How a potential on C1 polarizes the rest of the triaminocyclopropenyl cation

The triaminocyclopropenyl cation, C₃H₆N₃⁺, is the planar ring C(NH₂)–C(NH₂)–C(NH₂), numbered 1 to 3 in that order, with N4 on C1, N5 on C2 and N6 on C3. The ring atoms lie on a circle in the yz plane, with z pointing from its centre to C1 and numbers increasing from +z towards +y, and outside bonds are radial (120° angles within substituents). Its bonds, and their symmetric copies, are C1–C2 = 1.39, C1–N4 = 1.33 and N–H = 1.01 Å. Ĥ is the Coulomb Hamiltonian of 8 π electrons (36 more are frozen) in 6 orbitals: π₁² π₂² π₃² π₄² of Hartree–Fock (RHF) in cc-pVDZ, and the 2 virtual π combinations closest to the STO-3G space. Its rounded integrals define a finite-basis problem, not the continuum one. Energies are in Eh, with totals counted from E(RHF) = −280.214 Eh. The Fock levels are π₁ −0.786, π₂ −0.662, π₃ −0.662, π₄ −0.499, π₅ 0.117 and π₆ 0.117. Percentages are uncertified weights of vectors in excitations i → a of the RHF determinant (only the largest are listed).

ψ is the lowest of 57 ¹A₁ states (in C₂v), with energy E₀. Let O_b be the number of π electrons on atom b, in Löwdin-orthogonalized projections of the valence STO-3G functions. Adding −εO_a to Ĥ, where a is C1, changes ⟨O_b⟩ by εR_b to first order. Bound R_b, first when b is N4. Bounds are rounded outwards. Widths are taken from the printed bounds; other table entries, intermediate steps and diagnostics use unrounded values.

As an exception, the self-response's ratio to the uncoupled one comes from the printed numbers. Its range is rounded outwards.

R_b = 2⟨f|K⁻¹|g⟩, where K = Ĥ − E₀, and f and g are the parts of O_aψ and O_bψ orthogonal to ψ. An untimed diagonalization, then verified, supplies ψ and the gap in K ⪰ Δ for each symmetry in which f has a part:
symmetry | states | lowest state | Δ | f consists of | ‖f‖ | ‖g‖ | ⟨f, g⟩
¹A₁ | 56 | 86% π₄ → π₆ | 0.363 | 51% π₁ → π₆ and 26% π₃ → π₆ | 0.6434 | 0.4352 | −0.1172

For any x and y, with residuals r = f − Kx and s = g − Ky, J = ⟨f, y⟩ + ⟨x, s⟩ is off by ⟨r|K⁻¹|s⟩. As ‖2K⁻¹ − 1/Δ‖ ≤ 1/Δ, R_b lies in 2J + (⟨r, s⟩ ± ‖r‖‖s‖)/Δ (Barnsley–Robinson). With x = y = 0 this is (−0.1172 ± 0.6434×0.4352)/0.363 ≈ [−1.10, 0.45]. Taking x = f/ω, with f's mean excitation energy ω = 0.564, and y likewise, gives −0.3326 + (−0.0002044 ± 0.1378×0.1051)/0.363 ≈ [−0.374, −0.293]. Later rows make J stationary in larger spaces: the span of O_cψ over all atoms c, or excitations of the determinant. Widths are relative to the uncertified R_b = −0.314.
x and y | dimension | ms | 2J | centre shift | ± | R_b | relative width | R_a
x = y = 0 | 0 | 0.6 | 0 | −0.323 | 0.771 | [−1.10, 0.45] | 494% | [0.00, 2.29]
x ∝ f, y ∝ g | 1 | 0.6 | −0.3326 | −0.0006 | 0.0399 | [−0.374, −0.293] | 26% | [1.46, 1.58]
span of all O_cψ | 3 | 1 | −0.3189 | 0.0004 | 0.0257 | [−0.345, −0.292] | 17% | [1.490, 1.577]
singles | 4 | 1 | −0.29 | −0.069 | 0.237 | [−0.60, −0.12] | 153% | [1.36, 1.86]
up to doubles | 24 | 1 | −0.298 | −0.034 | 0.067 | [−0.41, −0.26] | 48% | [1.50, 1.64]
up to triples | 44 | 1 | −0.31366 | −0.00176 | 0.00418 | [−0.3197, −0.3112] | 2.7% | [1.5338, 1.5383]

2J is no bound off the diagonal: it is too high in the row 'singles' and too low in 'x ∝ f, y ∝ g'. The 3 vectors made from the correlated ψ give an interval 2.8 times narrower than the 24 excitations of the determinant.

For all atoms, beside the uncertified sum over uncoupled RHF orbitals:
b | bonds from C1 | ⟨f, g⟩ | uncoupled | x ∝ f, y ∝ g | span of all O_cψ | up to triples | first of all the trial spaces to fix the sign
C1 | 0 | 0.4140 | 1.251 | [1.46, 1.58] | [1.490, 1.577] | [1.5338, 1.5383] | x ∝ f, y ∝ g
C2, C3 | 1 | −0.1229 | −0.390 | [−0.468, −0.408] | [−0.467, −0.418] | [−0.4465, −0.4423] | x ∝ f, y ∝ g
N4 | 1 | −0.1172 | −0.235 | [−0.374, −0.293] | [−0.345, −0.292] | [−0.3197, −0.3112] | x ∝ f, y ∝ g
N5, N6 | 2 | −0.0255 | −0.117 | [−0.181, −0.133] | [−0.182, −0.148] | [−0.1687, −0.1632] | x ∝ f, y ∝ g

Alternation of the sign with the number of bonds provably fails at N5. By the best bounds on R_a, the self-response is 1.22 to 1.23 times the uncoupled one.